Density-matrix conditions for a 12-site piece of the triangular lattice in the attractive Hubbard model

The sites, with one orbital each, lie on a triangular grid:

   1   2   3   4       5
 6   7       8   9  10  11
              12

The 17 nearest-neighbour bonds are 1–2–3–4, 6–7, 8–9–10–11, 1–6, 1–7, 2–7, 3–8, 4–8, 4–9, 5–10, 5–11, 8–12 and 9–12. The Hamiltonian is H = −t Σ hᵢⱼ + U Σ nᵢ↑nᵢ↓, where hᵢⱼ = Σσ (c†ᵢσ cⱼσ + h.c.) hops along a bond. Here t = 1 and U = −2, so energies are in units of t.

We bound E₀, the lowest energy of this finite lattice model with eight electrons and any spin, by minimizing ⟨H⟩ under conditions that every two-electron density matrix obeys. The dual solutions are verified in interval arithmetic.

Bounds are rounded outwards (lower ones down, upper ones up). Gaps, gains and their percentages come from the printed numbers.

The one-electron levels are −3.120, −2.596, −2.022, −0.873, 0, 0.319, 1 (three times), 1.405, 1.785 and 2.102, so eight free electrons close a shell below a gap of 0.873. The best determinant found gives E₀ ≤ −20.0316 and a Lanczos vector of spin 0 over 245,025 determinants gives E₀ ≤ −20.5439, a correlation energy of 0.5123.

Averaged over spin rotations and the four permutations of the sites that preserve H, the one- and two-electron density matrices have 2967 distinct entries, which fix ⟨H⟩ and are tied by ⟨Σnᵢ⟩ = 8 and ⟨c†c(Σnᵢ − 8)⟩ = 0. Condition D asks for ⟨A†A⟩ ≥ 0 for every combination A of products cc, which gives blocks of 78 singlet and 66 triplet pairs. Alone, it lets all 28 electron pairs take the ground state of two electrons with the one-body terms divided by 7. That energy is at least −2.1551 for a singlet and −0.8165 for a triplet, so E₀ ≥ 28×(−2.1551) = −60.3428. This puts 4.20 electrons in one orbital.

Q does the same for c†c†, and G for c†c less a constant, with 144 charge and 144 spin operators. T1 and T2 ask for ⟨A†A + AA†⟩ ≥ 0 with A made of ccc or of c†cc, in which three-electron terms cancel. Here their terms lie on at most two sites or on one of the 22 connected triples. Symmetry splits the blocks further.

conditions | largest block | seconds | E₀ ≥ | gap/correlation energy
DQ | 57 | 10 | −58.973 | 7501%
DG | 102 | 22 | −20.653 | 21%
DQG | 102 | 15 | −20.6202 | 15%
DQG + T1 | 127 | 18 | −20.6153 | 14%
DQG + T2 terms within a bond | 102 | 17 | −20.6193 | 15%
DQG + T2 terms on any two sites | 286 | 24 | −20.5999 | 11%
DQG + T1 + T2 | 391 | 44 | −20.5732 | 5.7%

The optima found violate the missing conditions by these lowest eigenvalues, for A with a unit vector of coefficients over distinct products of spin orbitals.

optimum | Q (singlet, triplet) | G (charge, spin) | T1 (spin ½, 3/2) | T2 (spin ½, 3/2)
D | −1.9, −1.9 | −7.7, −13 | −2.4, −2.4 | −13, −13
DQ | imposed | −3.0, −3.0 | −0.37, −0.14 | −3.0, −3.0
DG | −0.016, ≥ 0 | imposed | −0.012, −0.0013 | −0.016, −0.0082
DQG | imposed | imposed | −0.0028, ≥ 0 | −0.0069, −0.0042
DQG + T1 | imposed | imposed | imposed | −0.0051, −0.0039

A most violated T2 operator at the DQG optimum has 4%, 67% and 29% of its weight on one, two and three sites. Of the 0.0470 that T1 and T2 gain together, T1 alone brings 10% and T2 within bonds 2%. Taking one block out of DQG lowers its unrounded bound by 37.402 for G's spin block, 0.033 for Q's singlets, 0.020 for G's charge block, 0.013 for D's singlets and 0.007 for D's triplets, and by under 0.001 for Q's triplets. Some of the uncertified optimal moments compare with the symmetry-averaged trial state's as follows.

moment | DQ | DQG | all five | trial state
⟨n₁⟩ | 0.612 | 0.640 | 0.641 | 0.642
⟨n₂⟩ | 0.685 | 0.636 | 0.625 | 0.616
⟨n₃⟩ | 0.749 | 1.100 | 1.115 | 1.132
⟨n₄⟩ | 0.627 | 0.460 | 0.458 | 0.453
⟨n₅⟩ | 0.686 | 0.647 | 0.648 | 0.648
⟨n₁↑n₁↓⟩ | 2.067 | 0.147 | 0.145 | 0.144
⟨n₂↑n₂↓⟩ | 2.326 | 0.161 | 0.146 | 0.139
⟨n₃↑n₃↓⟩ | 2.544 | 0.371 | 0.374 | 0.378
⟨n₄↑n₄↓⟩ | 2.129 | 0.091 | 0.086 | 0.080
⟨n₅↑n₅↓⟩ | 2.342 | 0.160 | 0.159 | 0.158
⟨h₁₂⟩ | 0.257 | 0.799 | 0.798 | 0.794
⟨h₁₆⟩ | 0.285 | 1.018 | 1.023 | 1.026
⟨h₁₇⟩ | 0.294 | 1.234 | 1.239 | 1.244
⟨h₂₃⟩ | 0.289 | 1.093 | 1.103 | 1.105
⟨h₃₄⟩ | 0.281 | 1.054 | 1.065 | 1.071
⟨S₁·S₂⟩ | −0.032 | −0.049 | −0.052 | −0.053
⟨S₁·S₆⟩ | −0.038 | −0.081 | −0.083 | −0.084
⟨S₁·S₇⟩ | −0.040 | −0.115 | −0.116 | −0.118
⟨S₂·S₃⟩ | −0.040 | −0.086 | −0.089 | −0.091
natural occupation 3 | 1.000 | 1.948 | 1.948 | 1.948
natural occupation 4 | 0.941 | 1.856 | 1.879 | 1.901
natural occupation 5 | 0.702 | 0.068 | 0.062 | 0.054
natural occupation 6 | 0.619 | 0.052 | 0.046 | 0.041

As U varies, the first three rungs give these lower bounds.

U | best determinant | trial spin | E₀ ≤ | DQ | DG | DQG | last gap/correlation energy
−4 | −23.285 | 0 | −25.091 | −113.767 | −25.474 | −25.386 | 16%
1 | −15.856 | 0 | −15.979 | −16.396 | −16.007 | −15.998 | 15%
2 | −14.500 | 0 | −14.974 | −16.023 | −15.085 | −15.049 | 16%
4 | −12.001 | 0 | −13.510 | −15.676 | −13.893 | −13.791 | 19%
8 | −8.865 | 0 | −11.877 | −15.420 | −12.796 | −12.597 | 24%
16 | −7.035 | 0 | −10.545 | −15.256 | −12.071 | −11.756 | 35%